Completing the square for HeH₂³⁺ as a bent triatomic

Nuclei 1–3, of charges 2, 1, 1, are fixed in the xy plane with R₁₂ = 1.2, R₂₃ = 1.2 and an angle of 90° at 2, which the x axis bisects. An electron in ℝ³, at distances r₁, r₂, r₃ from them, has H = −½Δ − 2/r₁ − 1/r₂ − 1/r₃ in atomic units. We bound its ground energy E from below by an inequality that holds point by point.

Bounds are rounded outwards (lower ones down, upper ones up). Gaps, and the percentages of them closed, come from the printed numbers.

For any real vector field F, ‖∇ψ + Fψ‖² ≥ 0 shows that E is at least the infimum of W = V + ½div F − ½|F|², V being H's potential. With unit vectors uᵢ pointing away from the nuclei, div uᵢ = 2/rᵢ. So F = 2u₁ + u₂ + u₃ cancels V exactly, but reaches |F| = 4 far away and proves only E ≥ −8.

The point group is Cs, and no two sites are equivalent. The distances are
site | to 1 | to 2 | to 3
1 | 0 | 1.2 | 1.70
2 | 1.2 | 0 | 1.2
3 | 1.70 | 1.2 | 0

Keep those cusps but let F = Σ fᵢuᵢ weaken with tᵢ = rᵢ/(rᵢ + 1). Then V + ½div F = Σ [(fᵢ − Zᵢ)/rᵢ + ½uᵢ·∇fᵢ], Zᵢ being the charges. Tuning the coefficients, and then searching among round ones nearby, gives
f₁ = 2 − 2.8t₁ − 1.4t₁² + 2.9t₁t₂ + 2.4t₁t₃,
f₂ = 1 − 1.4t₂ − 1.2t₂² + 1.1t₂t₁ + 0.8t₂t₃,
f₃ = 1 − 0.7t₃ − 1.2t₃² − 0.1t₃t₁ + 0.3t₃t₂.
Far away every t is 1, so Σ fᵢ = 3.1 + 0.3 + (−0.7) = 2.7 and W = −3.645. At some nearer points, in floating point, with W from the two rounded columns before it:
point | all tᵢ | all fᵢ | V + ½div F | ½F² | W
centroid | 0.47 0.36 0.47 | 1.40 0.66 0.43 | −2.956 | 0.422 | −3.378
midway 1–2 | 0.38 0.38 0.57 | 1.68 0.63 0.25 | −2.741 | 0.460 | −3.201
midway 2–3 | 0.57 0.38 0.38 | 1.07 0.66 0.59 | −2.775 | 0.611 | −3.386
midway 1–3 | 0.46 0.46 0.46 | 1.54 0.50 0.47 | −2.642 | 0.698 | −3.340
1 beyond 1, seen from the centroid | 0.50 0.68 0.73 | 2.11 0.26 −0.03 | −0.638 | 2.721 | −3.359
At a nucleus W stays finite, but can depend on the direction of approach: −3.13 ± 0.41 at 1, −3.56 ± 0.15 at 2 and −3.43 ± 0.06 at 3. The lowest value that a search finds is −3.734, at the distances 0.51, 1.3, 1.8 from the nuclei. Points prove nothing between them, so interval arithmetic covers space, up to symmetry, with about 50000 boxes, and proves W ≥ −3.74 in all of them and beyond. Hence E ≥ −3.74.

W is concave in the coefficients, so tuning them is a convex problem. The proved floors below come from unrounded coefficients, tuned with a penalty on their size and a margin far away to spare boxes; the last column is the optimum without those, on sample points and uncertified. If ten million boxes give no proof, the penalty is raised, and the table counts only the last try. Gaps are measured from the top of −3.5351 ≤ E ≤ −3.5266, which 13 Sturmian shells give in 1.8 s.
terms in fᵢ | coefficients | E ≥ | gap/(−E) | boxes | time | optimum
tᵢ | 3 | −6.14 | 74% | 2000 | 0.4 s | −6.11
up to tᵢ² | 6 | −4.55 | 29% | 10000 | 0.5 s | −4.49
up to tᵢ⁴ | 12 | −4.1 | 16% | 90000 | 0.8 s | −4.09
up to tᵢ², tᵢtⱼ | 12 | −3.74 | 6.1% | 60000 | 1.7 s | −3.72
up to tᵢ³, tᵢtⱼ | 15 | −3.68 | 4.3% | 90000 | 2.4 s | −3.66
up to tᵢ⁴, tᵢtⱼ, tᵢ²tⱼ, tᵢtⱼ² | 30 | −3.555 | 0.81% | 2000000 | 8.9 s | −3.554
Row 4's own tuning proved only −3.75, so it shows the floor of an earlier field in its family.

From the optimum −4.49, two more powers of tᵢ close 42% of the gap, and the products tᵢtⱼ instead close 80%. Leaving out one product lowers the optimum −3.72 to −4.02 for t₁t₂ (1.2 apart) and −3.79 for t₁t₃ (1.70 apart), but widens the fourth row's optimal gap by under a fifth for t₂t₃ (1.2 apart).